Weighted cluster bounds for the Kondo lattice model on the square lattice at n = 1

Spin-½ electrons move on an infinite two-dimensional lattice. Each site i also has a localized spin ½, labelled i′. The bond vectors, in the lattice basis, are (1,0), (0,1). Each site has four bonds.

  H = −Σ_bonds t T_ij + Σ_sites J_K S_i·S_i′,

with T_ij = Σ_σ (c†_iσ c_jσ + h.c.) and S_i the spin at i. Here t = 1 and J_K = −8. There is n = 1 electron per site, and e is the ground-state energy per site. How well do clusters of 2 to 6 sites, and stars, bound e from below?

Bounds are rounded outwards (lower ones down, upper ones up), and levels are rounded down unless marked “about”. Gaps and percentages come from the printed numbers.

Single bonds. Sharing each site's terms equally among its bonds writes H as a sum of two-site operators h.
  2 per cell: h = −T_12 − 2(S_1·S_1′ + S_2·S_2′). With N = 0 to 4 electrons the lowest levels are 0, −1.5, 0.5 − 0.5√33 ≥ −2.3723, −1.5 and 0.
The minima add, so e ≥ 2 × (−2.3723) = −4.7446.

Stars. Give each site its own terms and half of each of its bonds. Its neighbours then enter through a single orbital 2, with hopping ½√(Σt²).
  Σt² = 4 × 1², so h = −T_12 − 8 S_1·S_1′, with lowest levels 0, −1 − √2 ≥ −2.4143, −3.0283, −1 − √2 ≥ −2.4143 and 0 for N = 0 to 4.
So e ≥ −3.0283.

Upper bounds come from trial states. Uncorrelated sites, filled at random so as to minimize just the on-site terms, have energy −2. A Fermi sea among frozen local spins (hardly any net spin) gives e ≤ −2.7312. Separate strips holding 4/5 of the bonds, in matrix-product states of bond dimension 50, give e ≤ −2.5961. A gap is the distance from a lower bound to −2.7312, relative to the energy −2 + 2.7312 = 0.7312 gained over the uncorrelated sites.

Anderson's clusters. Averaging a ground state over the lattice's symmetries keeps its energy and gives equivalent terms equal means. So if a cluster operator h has the same total coefficient, for each type of term, as one cell of H, then e = ⟨h⟩, which is at least the lowest level λ of h over all sectors of particle number and Sᶻ. Particle–hole symmetry makes a chemical potential unnecessary. A cluster's means refer to the lowest state of h, or to a mixture if there are several. The table gives the lower bound on e when each total is shared equally, and when the shares are optimized. Sites are named by position, so 10 is the site at (1,0).
row | sites | shape | bonds | largest sector | equal weights | optimized | gap | seconds
(a) | 00 01 10 | path | 2 | 56 | −3.8987 | −3.7116 | 134% | 0.1
(b) | 00 01 10 11 | 4-ring | 4 | 346 | −3.3046 | −3.3046 | 78% | 0.1
(c) | 00 01 02 11 | star | 3 | 346 | −3.5782 | −3.2768 | 75% | 0.3
(d) | 00 01 02 10 11 | 4-ring, one dangling site | 5 | 2252 | −3.3293 | −3.1916 | 63% | 2
(e) | 01 10 11 12 21 | star | 4 | 2252 | −3.3967 | −3.0283 | 41% | 1
(f) | 00 01 02 10 11 12 | two 4-rings | 7 | 15184 | −3.2026 | −3.1214 | 53% | 51
(g) | 01 02 10 11 12 21 | 4-ring, two dangling sites | 6 | 15184 | −3.2834 | −3.0281 | 41% | 100
With equal weights (d) and (e) each lose to some smaller cluster. Optimized, (d) with 5 sites beats every equal-weight row. At equal size, optimized (c) beats (b), (e) beats (d) and (g) beats (f) despite having fewer bonds.

Number the sites as listed, from 1. Row (a) has bonds 12 13. Its optimized weights round to
  h = −2(T_12 + T_13)/2 − 8 S_1·S_1′.
With 0, 1, 2, … electrons the lowest levels are about 0.00, −2.73, −3.712, −3.712, −3.712, −2.73, 0.00. The proved minimum gives e ≥ −3.7116.

Row (c) has bonds 12 23 24. Its optimized weights round to
  h = −2(T_12 + T_23 + T_24)/3 − 8 S_2·S_2′.
The levels are about 0.00, −2.53, −3.277, −3.277, −3.277, −3.277, −3.277, −2.53, 0.00. The proved minimum gives e ≥ −3.2768.

Row (d) has bonds 12 14 23 25 45. Its optimized weights round to
  h = −1.13(T_12 + T_25)/2 − 0.56(T_14 + T_45)/2 − 0.31 T_23 − 0.91(S_1·S_1′ + S_5·S_5′)/2 − 5.59 S_2·S_2′ − 0.07 S_3·S_3′ − 1.43 S_4·S_4′.
The levels are about 0.00, −1.84, −2.68, −3.02, −3.12, −3.192, −3.12, −3.02, −2.68, −1.84, 0.00. The proved minimum gives e ≥ −3.1916.

Row (e) has bonds 13 23 34 35. In its certificate, h is the sum over rows of the coefficient times the average of the operators.
operators | equal share | mean at equal shares (uncertified) | optimized coefficient, rounded
S_i·S_i′, total −8:
  S_1·S_1′, S_2·S_2′, S_4·S_4′, S_5·S_5′ | 4/5 | 0.21 | 0
  S_3·S_3′ | 1/5 | 0.12 | −8
The terms that leave no choice add −2(T_13 + T_23 + T_34 + T_35)/4.
The levels are about 0.00, −2.41, −3.028, −3.028, −3.028, −3.028, −3.028, −3.028, −3.028, −2.41, 0.00. The proved minimum gives e ≥ −3.0283. Equal weights let ⟨S_1·S_1′⟩ exceed ⟨S_3·S_3′⟩ by 0.09, and the optimum brings both to about 0.18.

Reweighting (e) gains 0.3684, or 55% of its gap at equal weights.

The gap 0.2971 of (e) splits among the terms of H by the difference of their uncertified means:
term | coefficient per site | mean in the bound | in the best trial state | part of the gap
T_ij | −2 | 0.7867 | 0.5851 | 0.403
S_i·S_i′ | −8 | 0.1819 | 0.1951 | −0.106

Result: −3.0281 ≤ e ≤ −2.7312, a gap of 41%. The lower bound comes from row (g), by a separate certificate that is not shown.